One proton and four neutrons in the 0f7/2 shell with pairing and a quadrupole force: bounds on the lowest I = 5/2, T = 3/2 level

One proton and four neutrons occupy one j = 7/2 orbit, a finite basis of 16 states, as in the simplest model of ⁴⁵Sc on a ⁴⁰Ca core. In MeV,
H = −1.5 n₀ − 0.81 n₁ − 0.47 n₂ − 0.05 n₃ + 0.33 n₄ + 0.52 n₅ + 0.33 n₆ − 0.47 n₇,
where n_J counts the pairs of angular momentum J = 0, …, 7 (isospin 1 for even J, 0 for odd). The pair energies are those of a quadrupole–quadrupole attraction, rounded, with a further 0.5 MeV of attraction for J = 0. Bound E, the lowest of the five levels with total spin I = 5/2 and isospin T = 3/2.

Bounds are rounded outwards (lower ones down, upper ones up), and the certificate's collected terms down. Gaps and percentages come from the printed numbers.

⟨H⟩ depends only on the mean n_J ≥ 0, so minimizing it under any conditions that every state obeys bounds E from below. There are 5·4/2 = 10 pairs, so E ≥ 10·(−1.5) = −15. Written as a sum over pairs, T² fixes Y = n₀ + n₂ + n₄ + n₆ at T(T + 1)/2 + 3·5·3/8 = 15/2. Likewise I² fixes X = 2 n₁ + 6 n₂ + 12 n₃ + 20 n₄ + 30 n₅ + 42 n₆ + 56 n₇ at I(I + 1) + 5·3·j(j + 1) = 35/4 + 945/4 = 245. These sum rules give −7.85, at n₀ = 5, n₆ = 5/2 and n₇ = 5/2.

The square of the rank-k multipole operator (k = 2, …, 7) can't be negative. Recoupled into pairs, it is G_k = 5 + 2 Σ R_k(J) n_J ≥ 0, with R_k(J) = −8(−1)^J{7/2 7/2 J; 7/2 7/2 k} (a 6j symbol). The isovector one (k ≥ 1) is G′_k = 15 + 2 (Σ_(J even) − 3 Σ_(J odd)) R_k(J) n_J ≥ 0. The SO(5) quasi-spin Casimir gives n₀ = [(5 − v)(17 − v)/4 + t(t + 1) − 15/4]/8 at seniority v and reduced isospin t. State counting allows (v, t) = (3, 3/2), (3, 1/2) and (5, 3/2), with n₀ = 7/8, 1/2 and 0, so n₀ ≤ 7/8.

Of these 14 inequalities the minimum violates six. Each step imposes the violated one that raises the bound most. Only the closest runners-up are named, and bounds come from the unrounded minima.
1. Imposing n₀ ≤ 7/8 gives E ≥ −4.16, at n₀ = 7/8, n₂ = 77/16, n₆ = 29/16 and n₇ = 5/2. In its place, G₃ (which was −6.5) would give −5.27, G₇ (which was −5.0) would give −5.41 and G₅ (which was −5.5) would give −6.33.
2. G₇ = 5 − (12870 n₀ − 10010 n₁ + 6006 n₂ − 2730 n₃ + 910 n₄ − 210 n₅ + 30 n₆ − 2 n₇)/6435 is −1.25 there. Imposing G₇ ≥ 0 gives E ≥ −3.79, at n₀ = 7/8, n₁ ≈ 0.424, n₂ ≈ 4.18, n₆ ≈ 2.45 and n₇ ≈ 2.08. In its place, G′₁ (which was −5.0) would give −3.84.
Now all 14 hold. For a certificate, subtract the conditions with rounded multipliers, collect terms, and give all 10 pairs the lowest coefficient:
H ≥ H − 0.6307 (7/8 − n₀) − 0.2917 G₇ − 1.007 (Y − 15/2) − 0.0147 (X − 245)
≥ 9.1436 − 1.2929 n₀ − 1.2932 n₁ − 1.2930 n₂ − 0.3502 n₃ − 0.9298 n₄ + 0.0694 n₅ − 1.2931 n₆ − 1.2933 n₇
≥ 9.1436 − 10·1.2933 ≥ −3.79.
Leaving out one group at a time, the linear program falls to −3.95 without seniority and to −3.84 without the odd-rank G_k, and can spare the G′_k or the even-rank G_k.

Trial states in this sector bound E from above. One of greatest G₂, with n_J ≈ 0.64, 0.27, 2.32, 0.65, 1.76, 0.67, 2.77, 0.91, gives E ≤ −0.89. The best I = 5/2, T = 3/2 vector in 44 determinants (20 ms), with n_J ≈ 0.72, 0.24, 2.32, 0.60, 1.66, 0.79, 2.80, 0.87, gives E ≤ −0.91. The best vector's excess of 2.88 MeV over −3.79 comes from the certificate's terms (multiplier times value in the unrounded state), led by 1.3627·0.794 for n₅ (38%), 0.3635·1.66 for n₄ (21%), 0.9431·0.596 for n₃ (20%), 0.2917·1.81 for G₇ (18%) and 0.6307·0.158 for (7/8 − n₀) (3%).

For O of the form a†a†a† (T1) or a†a†a (T2), the three-body terms of O†O + OO† ≥ 0 cancel, which leaves 37 matrix conditions on the n_J, of size ≤ 8. Step 2 violates eight, above all T2 at rank 13/2 and isospin 1/2. That one implies −89 n₀ + 88 n₁ − 33 n₂ + 71 n₃ + 73 n₄ + 31 n₅ − n₆ + 36 n₇ ≥ 0, where step 2 has −106, and this cut alone gives −3.26. With all 37, a minimum (uncertified) has n_J ≈ 0.88, 0.59, 3.19, 0.13, 0.94, 0.00, 2.49, 1.78.
conditions | E ≥ | gap | time
sum rules | −7.85 | 451% | <1 ms
linear program | −3.79 | 187% | 1 ms
+ T1 | −3.79 | 187% | 20 ms
+ T2 | −3.01 | 136% | 40 ms
Gaps to the upper bound are shares of the 1.54 MeV of binding below 0.63, the mean energy of all T = 3/2 states. So −3.01 ≤ E ≤ −0.91 MeV, with the lower bound from the T2 row, whose own certificate isn't printed.

Nearby spins have these numbers of levels, two lower bounds and upper bound.
I | levels | linear program | + T1, T2 | E ≤
1/2 | 2 | −3.65 | −2.85 | −0.78
3/2 | 4 | −3.87 | −3.10 | −0.85
5/2 | 5 | −3.79 | −3.01 | −0.91
7/2 | 6 | −3.84 | −3.24 | −2.23
9/2 | 6 | −3.55 | −2.70 | −1.22
11/2 | 6 | −3.35 | −2.49 | −1.29
13/2 | 5 | −2.78 | −2.02 | −0.56
15/2 | 4 | −2.84 | −1.95 | −0.84
The lowest T = 3/2 level lies at or below −2.23. Run on all 12 possible spins, listed or not, the linear program leaves I ≤ 15/2 for it, the least bound among the rest being −2.19 at I = 17/2. Adding T1 and T2 leaves I ≤ 11/2, the least bound among the rest being −2.19 at I = 17/2, where only the linear program was run.